Ranking 5 shapes of H₅⁴⁺

Shape I: Sites 1–5 are fixed at (0,0,1), (1,0,0), (1,1,1), (2,1,2) and (3,2,2), in units of 2.8/√2.
Shape II: Sites 1–5 are fixed in the xy plane at (0,2), (1,1), (2,0), (2,2) and (3,3), with x in units of 1.4 and y in units of 1.4√3.
Shape III: Sites 1–5 are fixed at (0,0,0), (0,0,2), (0,1,1), (1,1,2) and (2,2,2), in units of 2.8/√2.
Shape IV: Sites 1–5 are fixed at (0,0,1), (1,1,0), (2,2,1), (3,3,0) and (3,3,2), in units of 2.8/√3.
Shape V: Sites 1–5 are fixed at (0,0,1), (1,0,0), (2,0,1), (3,1,1) and (4,1,0), in units of 2.8/√2.
Each site holds a proton. An electron in ℝ³ has H = −½Δ − Σ Zᵢ/rᵢ in atomic units, Zᵢ being the 5 charges and rᵢ its distances to them. How do I, II, III, IV and V rank by the ground energy E, and by E + U with the nuclear repulsion U?

Bounds are rounded outwards (lower ones down, upper ones up). Differences and the percentage come from the printed bounds.

First, each one's point group, its repulsion, and the upper bound from an atomic orbital exp(−Zᵢrᵢ) on the best site:
I (C₁): U = 5/2.8 + 3/√23.52 + 1/√47.04 + 1/√54.88 is in [2.68509, 2.68510]. Site 3 feels the potential 3/2.8 + 1/4.85 ≈ 1.28, and gives E ≤ −1.76.
II (Cs): U = 5/2.8 + 2/√23.52 + 2/5.6 + 1/√54.88 is in [2.69023, 2.69024]. Site 4 feels the potential 3/2.8 + 1/4.85 ≈ 1.28, and gives E ≤ −1.76.
III (C₁): U = 5/2.8 + 1/√15.68 + 2/√23.52 + 1/5.6 + 1/√47.04 is in [2.77501, 2.77502]. Site 3 is as in I.
IV (Cs): U = 4/2.8 + 1/√(31.36/3) + 2/√(62.72/3) + 1/5.6 + 2/√(148.96/3) is in [2.63767, 2.63768]. Site 3 feels the potential 3/2.8 + 1/4.57 ≈ 1.29, and gives E ≤ −1.77.
V (C₁): U = 4/2.8 + 1/√15.68 + 2/√23.52 + 2/√39.2 + 1/8.4 is in [2.53198, 2.53199]. Site 3 feels the potential 2/2.8 + 1/3.96 + 1/4.85 ≈ 1.17, and gives E ≤ −1.66.

By Lieb's monotonicity theorem, E can't fall if none of the 10 distances shrinks.
E(III) ≤ E(II): sending III's sites 1–5 to II's 5, 1, 4, 2, 3 stretches R₁₂ from 3.96 to 4.85, R₁₄ from 4.85 to 5.6 and R₁₅ from 6.86 to 7.41.

Write E = −k²/2. Relative to −½Δ + k²/2, each k/rᵢ has the eigenvalue 1/n on the nth shell of Sturmians (hydrogen orbitals with exponent k) about its site. Raising these to 1/(N+1) past shell N can only strengthen the attraction, and dropping them only weaken it, so finite matrices enclose E (Birman–Schwinger). The table has these enclosures, and how many of the 10 pairs they order.
N | I | II | III | IV | V | by E | by E+U | time
2 | [−2.77, −1.12] | [−2.77, −1.13] | [−2.77, −1.16] | [−2.77, −1.09] | [−2.76, −1.03] | 0 | 0 | 0.2 s
4 | [−1.99, −1.60] | [−2.00, −1.62] | [−2.02, −1.68] | [−1.96, −1.58] | [−1.91, −1.48] | 0 | 0 | 0.3 s
6 | [−1.89, −1.77] | [−1.910, −1.822] | [−1.941, −1.867] | [−1.865, −1.768] | [−1.80, −1.68] | 3 | 0 | 0.6 s
9 | [−1.860, −1.836] | [−1.891, −1.868] | [−1.924, −1.905] | [−1.844, −1.821] | [−1.766, −1.739] | 9 | 9 | 6.1 s

N = 9 leaves open I/IV in E, and II/IV in E + U. The ground state is invariant under its point group, and the same shells give a floor ρ under the second invariant level. So an invariant Gaussian trial function with variance σ² has Temple's E ≥ ⟨H⟩ − σ²/(ρ − ⟨H⟩).
I: 565 functions (17 s) give E ≤ ⟨H⟩ ≤ −1.851266 and σ² ≤ 3.44×10⁻⁵; with ρ = −1.65, E(I) ≥ −1.851266 − 3.44×10⁻⁵/0.201266 ≥ −1.85144.
II: 410 functions (21 s) give E ≤ ⟨H⟩ ≤ −1.882446 and σ² ≤ 4.18×10⁻⁵; with ρ = −1.64, E(II) ≥ −1.882446 − 4.18×10⁻⁵/0.242446 ≥ −1.88262.
IV: 410 functions (15 s) give E ≤ ⟨H⟩ ≤ −1.834894 and σ² ≤ 3.26×10⁻⁵; with ρ = −1.63, E(IV) ≥ −1.834894 − 3.26×10⁻⁵/0.204894 ≥ −1.83506.

With the best bounds above, the differences in E are II − III in [0.022, 0.042], I − II in [0.03100, 0.03136], IV − I in [0.01620, 0.01655] and V − IV in [0.068, 0.097]. So III < II < I < IV < V. The widest enclosure is 19% of the least difference between III and V, 0.139. The single orbitals wrongly put IV below I, IV below II and IV below III. The differences in E + U are IV − V in [0.009, 0.037], II − IV in [0.00482, 0.00519], I − II in [0.02585, 0.02623] and III − I in [0.017, 0.037]. So V < IV < II < I < III. II beats I although its nuclei repel more.